Ground-state phase diagram of the lattice gas on the rock-salt lattice

The infinite rock-salt lattice consists of the integer points (x, y, z), of type A where x + y + z is even and B where it is odd, with metric R² = x² + y² + z². Each site has an occupation n = 0 or 1, and H = Σ V nᵢnⱼ + Σ W nᵢnⱼnₖ − Σ μ nᵢ, counting each pair once, with couplings labelled by symmetry class. W acts on every image of the right triangle (0,0,0), (1,0,0), (0,1,0) (6 per site).

class | R² | example | pairs per site
1 | 1 | (0,0,0) to (1,0,0), A–B | 3

Bound the ground-state energy per site, E₀, for all real V₁, W, μ_A and μ_B.

With spatial averages θ = ⟨n⟩, P = ⟨nᵢnⱼ⟩ and T = ⟨nᵢnⱼnₖ⟩, the energy per site is E = −(1/2)μ_A θ_A − (1/2)μ_B θ_B + 3V₁P₁ + 6WT. An inequality that holds in every state of a small cluster can be averaged over all the cluster's symmetry images. That makes it a linear constraint on these moments in any configuration, periodic or not. Below, a, b, c, … are the values on a cluster's sites, in order, and brackets give the classes of their pairs.

On the pair a (0,0,0), b (1,0,0) [types AB; in class 1], L₁ = ⟨b(1−a)⟩ = θ_B − P₁ ≥ 0.
On the sites of L₁, L₂ = ⟨(1−a)(1−b)⟩ = 1 − θ_A − θ_B + P₁ ≥ 0.
On the right triangle a (0,0,0), b (1,0,0), c (0,1,0) [types ABB; ab, ac in class 1; abc in T], ⟨ab(1−c) + ac(1−b)⟩ = 2P₁ − 2T, so L₃ = P₁ − T ≥ 0.
On the sites of L₃, L₄ = ⟨a(1−b)(1−c)⟩ = θ_A − 2P₁ + T ≥ 0.
On the tetrahedron a (0,0,0), b (1,0,0), c (0,1,0), d (0,0,1) [types ABBB; ab, ac, ad in class 1; abc, abd, acd in T], L₅ = ⟨abcd + a(1−b)(1−c)(1−d)⟩ = θ_A − 3P₁ + 3T ≥ 0.
On a (0,0,0), b (1,0,0), c (0,1,0), d (1,1,0), e (0,0,1), f (1,0,1), g (1,1,1) [types ABBABAB], add these lines, whose means follow the arrows:
  −2b → −2θ_B
  −(ac + ae + cd + dg + ef + fg) → −6P₁
  2(ace + cdg + efg) + abc + abe + bcd + bdg + bef + bfg → 12T
Over 2⁷ states the least sum is −2, so L₆ = 1 − θ_B − 3P₁ + 6T ≥ 0.
On the sites of L₆, add:
  2(a + d + f) → 6θ_A
  2b → 2θ_B
  −2(ab + ac + ae + bd + bf + cd + dg + ef + fg) → −18P₁
  2(ace + cdg + efg) + abc + abe + bcd + bdg + bef + bfg → 12T
Over 2⁷ states the least sum is 0, so L₇ = 3θ_A + θ_B − 9P₁ + 6T ≥ 0.

These, with the obvious T ≥ 0, enclose a polytope with 9 vertices. As E is linear, its least value at a vertex bounds E₀ from below.

vertex | k with Lₖ = 0 | θ_A | θ_B | P₁ | T | E
I | 1, 2, 3, 4 | 1 | 1 | 1 | 1 | (6V₁ + 12W − μ_A − μ_B)/2
II | 1, 2, 3 | 1 | 0 | 0 | 0 | −μ_A/2
III | 2, 3, 4, 5, 6 | 0 | 1 | 0 | 0 | −μ_B/2
IV | 1, 3, 4, 5, 7 | 0 | 0 | 0 | 0 | 0
V | 1, 2, 5, 6, 7 | 1 | 1/2 | 1/2 | 1/6 | (6V₁ + 4W − 2μ_A − μ_B)/4
VI | 1, 2, 4, 7 | 1 | 3/4 | 3/4 | 1/2 | (18V₁ + 24W − 4μ_A − 3μ_B)/8
VII | 1, 2, 6 | 1 | 1/4 | 1/4 | 0 | (6V₁ − 4μ_A − μ_B)/8
VIII | 2, 4, 5, 7 | 3/4 | 3/4 | 1/2 | 1/4 | (12V₁ + 12W − 3μ_A − 3μ_B)/8
IX | 1, 5, 6 | 3/4 | 1/4 | 1/4 | 0 | (6V₁ − 3μ_A − μ_B)/8

Periodic structures realize these:
I: the full lattice.
II: particles on type A and vacancies on type B.
III: vacancies on type A and particles on type B.
IV: the empty lattice.
V: vacancies only at (0,0,1), with periods (1,0,1), (1,0,−1), (0,2,0) (4-site cell, space group P4/mmm).
VI: vacancies only at (1,0,0), with periods (2,0,0), (0,2,0), (0,0,2) (8-site cell, space group Pm-3m).
VII: vacancies only at (1,0,0), (0,1,0), (0,0,1), with periods (2,0,0), (0,2,0), (0,0,2) (8-site cell, space group Pm-3m).
VIII: vacancies only at (0,0,0), (1,1,1), with periods (2,0,0), (0,2,0), (0,0,2) (8-site cell, space group Pm-3m).
IX: particles only at (0,0,0), (1,0,0), (1,1,0), (1,0,1), with periods (2,0,0), (0,2,0), (0,0,2) (8-site cell, space group Pm-3m).

As all 9 are realized, the bound is always exact. A realized vertex is a ground state wherever no adjacent vertex (in brackets) is lower, for example:
VII: μ_B ≥ 6V₁ (II), 4μ_A ≥ 6V₁ + 3μ_B (III), 6V₁ + 8W ≥ μ_B (V), μ_A ≥ 0 (IX).
VIII: 3μ_A ≥ 12V₁ + 12W + μ_B (III), μ_A + μ_B ≥ 4V₁ + 4W (IV), μ_B ≥ 4W + μ_A (V), 6V₁ + 12W ≥ μ_A (VI).
IX: μ_A ≥ 2V₁ + μ_B (III), 3μ_A + μ_B ≥ 6V₁ (IV), 6V₁ + 8W ≥ μ_A + μ_B (V), μ_A ≤ 0 (VII).

The last table starts from the box in which each moment has its own range, and admits the Lₖ by cluster size. It counts the region's vertices and those that a structure realizes. The searches whose results were kept took 0.1 s, with candidate clusters and inequalities already listed.

inequalities | vertices | realized | relative volume
none | 16 | 4 | 54.9
up to 2 sites | 10 | 4 | 18.3
up to 3 sites | 5 | 4 | 1.14
up to 4 sites | 6 | 4 | 1.02
up to 7 sites | 9 | 9 | 1.00